Two strictly correlated electrons in a double dot

In continuous three-dimensional space, the density ρ is a sum of normalized Gaussians ∝ exp(−a|r − R|²) with centres R on the z axis: weight 1 with a = 1 at z = 0 and weight 1 with a = 0.5 at z = 2.5. At distance d the two electrons repel with 1/d. V is the least mean repulsion of any plan, a joint distribution of their positions with density ρ.

Bounds on V are rounded outwards (lower ones down, upper ones up). Percentages come from the printed numbers.

Let s be the distance from the z axis. Each electron has ⟨z⟩ = 1.25, a variance of 2.313 in z, and ⟨s²⟩ = 1.500. The mean d² is at most 4(2.313 + 1.500), which would need a fixed centre of mass. As 1/d is falling and convex in d², V ≥ 0.2560, which misses by 8.5% of V (in percentages, the best upper bound below stands for V). Independent electrons would repel by 0.532 (uncertified).

Putting them on opposite sides of the axis keeps ρ and maximizes d² = (z − z′)² + (s + s′)², which leaves a transport problem in the half-plane of (z, s). On a mesh, a plan that pairs cells gives an upper bound. A bilinear Kantorovich potential with u(r) + u(r′) ≤ 1/d everywhere gives V ≥ ∫ρu. Both allow for the curvature of 1/d, at most 2/d³, inside the cells, and for the density beyond the mesh.
cells | V ≥ | V ≤ | gap/V | time
18×6 | 0.246 | 0.284 | 14% | 0.2 s
30×10 | 0.2728 | 0.2811 | 3.0% | 0.5 s
48×16 | 0.27787 | 0.28016 | 0.82% | 2 s
72×24 | 0.27901 | 0.27987 | 0.31% | 20 s
108×36 | 0.27938 | 0.27973 | 0.13% | 180 s

Moving the dots, with their shapes fixed (72×24 cells):
centres | V ≥ | V ≤
0, 0.625 | 0.3603 | 0.3617
0, 1.25 | 0.3392 | 0.3405
0, 3.75 | 0.2223 | 0.2229

The rest is uncertified, from the finest mesh. For an electron at a given z, the table has the density per unit length, the mean number to its left, its partner's mean position and distance, u on and off the axis, and half the Hartree potential on the axis, which an independent partner would give. Only the potentials' slopes are comparable.
z | per length | number to the left | partner's z | distance | u, s = 0 | u, s = 1 | ½v_H
−1 | 0.21 | 0.08 | 2.0 | 3.4 | 0.130 | 0.108 | 0.56
−0.5 | 0.44 | 0.24 | 2.4 | 3.5 | 0.169 | 0.145 | 0.69
0 | 0.58 | 0.51 | 2.8 | 3.6 | 0.203 | 0.176 | 0.76
0.5 | 0.49 | 0.78 | 2.8 | 3.7 | 0.234 | 0.201 | 0.76
1 | 0.34 | 0.99 | 1.9 | 3.7 | 0.260 | 0.214 | 0.71
1.5 | 0.30 | 1.14 | −0.3 | 3.3 | 0.241 | 0.197 | 0.66
2 | 0.36 | 1.31 | −0.3 | 3.4 | 0.197 | 0.166 | 0.63
2.5 | 0.40 | 1.50 | −0.2 | 3.6 | 0.155 | 0.132 | 0.60
3 | 0.35 | 1.69 | −0.1 | 3.7 | 0.116 | 0.099 | 0.55
3.5 | 0.24 | 1.84 | 0.2 | 3.9 | 0.080 | 0.066 | 0.48
4 | 0.13 | 1.93 | 0.4 | 4.0 | 0.046 | 0.035 | 0.41

The plan has a correlation coefficient of −0.67 along the axis and −0.77 across it. Its mean d² is 13.015, against the limit of 15.3, and d has mean 3.5966 and spread 0.28. With 1.07 electrons below z = 1.25, both lie on one side of it with probability 0.07; the least possible is 0.07, and independence gives 0.50.